Bounds from closed walks for the Hubbard model on the square lattice of coupled ladders at n = 1

Spin-½ electrons move on an infinite two-dimensional lattice with sites A and B in each cell. Each cell's bonds, with the far end's cell offset in brackets, are of three types:
  α (in ladders): A–B, with t = 1
  β (in ladders): A–A(0,1), B–B(0,1), with t = 1
  γ (between ladders): B–A(1,0), with t = 0.3
Each site has four bonds.

  H = −Σ_bonds t T_ij + Σ_sites U d_i,

with T_ij = Σ_σ (c†_iσ c_jσ + h.c.), n_i = n_i↑ + n_i↓ and d_i = n_i↑ n_i↓. Here U = 8. There is n = 1 electron per site, and e is the ground-state energy per site. What do closed walks prove about e and ⟨d⟩?

Bounds are rounded outwards (lower ones down, upper ones up). Gaps come from the printed bounds, as does the percentage after “at least”, which is rounded down.

The Langer–Mattis bound. The lattice is bipartite, so averaging over particle–hole conjugation makes every ⟨n_iσ⟩ = ½. Then b_iσ = (2n_i,−σ − 1)c_iσ has {b, b†} = 1 and ⟨{c, b†}⟩ = 0, so c and b obey Pauli's principle as two orbitals would. Since d = (c†b + b†c)/4 + n_σ/2, H is quadratic in them apart from U/4 per site, and a level ε of the hopping matrix gives the block [[ε, 1], [1, 0]] for each spin. Filling the negative levels gives
  e ≥ 2 − avg √(ε² + 4),
where avg is the mean over that matrix's spectrum. The Fermi sea in a staggered magnetic field ±Δ has ⟨d_i⟩ = ¼ − m_i², m_i being its staggered shift of ⟨n_i↑⟩. With |U|m² ≥ 2Δm − Δ²/|U|,
  e ≤ 2 + Δ²/8 − avg √(ε² + Δ²).

At wave vector k the levels solve ε² + (4 cos k₂)ε + 0.91 − 0.6 cos k₁ + 2 cos 2k₂ = 0. Let w count the walks of j steps to each site, weighted by the product of their t. Then Σw², averaged over the start, is M_2j = avg ε^2j.
  From A (and likewise B), by j:
    1: 1 on A(0,−1), B, A(0,1); 0.3 on B(−1,0). Σw² = 3.09.
    2: 3.09 on A; 2 on B(0,−1), B(0,1); 1 on A(0,−2), A(0,2); 0.6 on B(−1,−1), B(−1,1); 0.3 on A(−1,0), A(1,0). Σw² = 20.4481.
    3: 7.18 on B; 6.27 on A(0,−1), A(0,1); 3 on B(0,−2), B(0,2); 2.427 on B(−1,0); 1 on A(0,−3), A(0,3); 0.9 on B(−1,−2), A(−1,−1), A(−1,1), B(−1,2), A(1,−1), A(1,1); 0.3 on B(1,0); 0.09 on B(−2,0). Σw² ≈ 161.03.
    4: 20.4481 on A; 16.72 on B(0,−1), B(0,1); 10.54 on A(0,−2), A(0,2); 6.108 on B(−1,−1), B(−1,1); 4.254 on A(−1,0), A(1,0); 4 on B(0,−3), B(0,3); 1.8 on 4 sites; 1.2 on 4 sites; 1 on A(0,−4), A(0,4); 0.36 on B(−2,−1), B(−2,1); 0.09 on A(−2,0), A(2,0). Σw² ≈ 1363.2.
Carried on to j = 6, this gives M_2 = 3.09, M_4 = 20.4481, M_6 ≈ 161.03, M_8 ≈ 1363.2, M_10 ≈ 12056 and M_12 ≈ 109970. Numbers marked ≈ are rounded from exact fractions, which the later steps use.

In x = ε², the square root has negative even derivatives and positive odd ones. So Gauss's quadrature overestimates its mean, and Radau's, with an extra node at x = 0, underestimates it.
  One Gauss node, at M_2: e ≥ 2 − √(3.09 + 4) ≥ −0.6628.
  One Radau node, at M_4/M_2 ≈ 6.6175 with weight M_2²/M_4 ≈ 0.46694, and Δ = 3.7: 2 + 1.71125 − (0.53306) × 3.7 − (0.46694)√(6.6175 + 13.69) gives e ≤ −0.3652.
More nodes are zeros of the orthogonal polynomials P_(j+1) = εP_j − a_j P_(j−1), with a_j = 3.09, 1090/309, ≈2.3588, ≈2.5997, ≈3.2773, ≈2.4735. An equation with ≈ has rounded coefficients, and the nodes solve the exact one. Each sum is of weight × square root, and its bound is certified from unrounded values.
  Gauss, to M_6: x² − 8.9763x + 7.2888 ≈ 0 at 0.90280 and 8.07353; 0.69498 × 2.21423 + 0.30502 × 3.47470 ≈ 2.59870, so e ≥ −0.5987.
  Radau, to M_8, Δ = 3.7: x² − 11.576x + 24.492 ≈ 0 at 2.78655 and 8.78949; 0.37442 × 3.70000 + 0.40122 × 4.05913 + 0.22436 × 4.74125 ≈ 4.07770, so e ≤ −0.3664.
  Gauss, to M_10: x³ − 14.853x² + 53.91x − 23.887 ≈ 0 at 0.51313, 4.96594 and 9.37427; 0.57503 × 2.12441 + 0.26968 × 2.99432 + 0.15529 × 3.65708 ≈ 2.59702, so e ≥ −0.5971.
  Radau, to M_12, Δ = 3.7: x³ − 17.327x² + 82.544x − 84.469 ≈ 0 at 1.40313, 6.17571 and 9.74800; 0.26854 × 3.70000 + 0.38362 × 3.88499 + 0.23486 × 4.45710 + 0.11298 × 4.84128 ≈ 4.07772, so e ≤ −0.3664.
Walks of 16, 24 or 32 steps give −0.5970 ≤ e ≤ −0.3664, in <0.1 s. By Radau's rule the lower formula is at most −0.5969.

Anderson's bound instead spreads one cell of H − μN over equivalent terms of an operator h on the sites A00 B00 A01 B01 B02 A11, numbered from 1, and takes its lowest level over all particle numbers. Sites are named by position, so B10 is site B of cell (1,0). The best weights, at μ = 4, round to
  h = −0.23 T_12 − 0.77 T_34 − 0.19 T_13 − 1.02 T_24 − 0.79 T_45 − 0.3 T_46 + 0.62 d_1 + 2.07 d_2 + 1.06 d_3 + 11.58 d_4 + 0.69 d_5 − 0.02 d_6 − 0.31 n_1 − 1.03 n_2 − 0.53 n_3 − 5.79 n_4 − 0.35 n_5 + 0.01 n_6.
With 0, 1, 2, … electrons the lowest levels are about 0.00, −6.22, −7.90, −8.44, −8.88, −9.177, −9.175, −9.177, −8.88, −8.45, −7.91, −6.22, 0.00. The proved minimum gives e ≥ [−9.1773 + 4 × 2]/2 ≥ −0.5887. A separate certificate, not shown, has less rounded coefficients, and its own minimum over all particle numbers gives −0.5876.
Below, U varies, and the best bounds' gap is relative to |upper bound|.
U | Langer–Mattis | cluster | upper bound | gap
2 | −1.0885 | −1.2808 | −0.9658 | 13%
4 | −0.8639 | −0.9677 | −0.6469 | 34%
8 | −0.5970 | −0.5876 | −0.3664 | 60%
16 | −0.3538 | −0.2936 | −0.1905 | 54%
32 | −0.1885 | −0.1391 | −0.0962 | 45%
The cluster is better at U = 8, 16 and 32. At large U the two formulas tend to −6.18/|U| and −3.09/|U|.

At U = 8, a matrix-product state of bond dimension 120 on independent strips improves the upper bound to −0.4259, so at least 25% of the gap between the two 32-step bounds lies on the upper side. Thus −0.5876 ≤ e ≤ −0.4259. The lower bound comes from the separate certificate for the cluster. Since e is concave in U with slope ⟨d⟩, the chord to U = 16 gives ⟨d⟩ ≥ (−0.2936 + 0.4259)/8 ≥ 0.016, and that to U = 4 gives ⟨d⟩ ≤ (−0.4259 + 0.8639)/4 ≤ 0.110. Uncertified, the lower formula's slope is 0.048, and the best trial state has 0.044.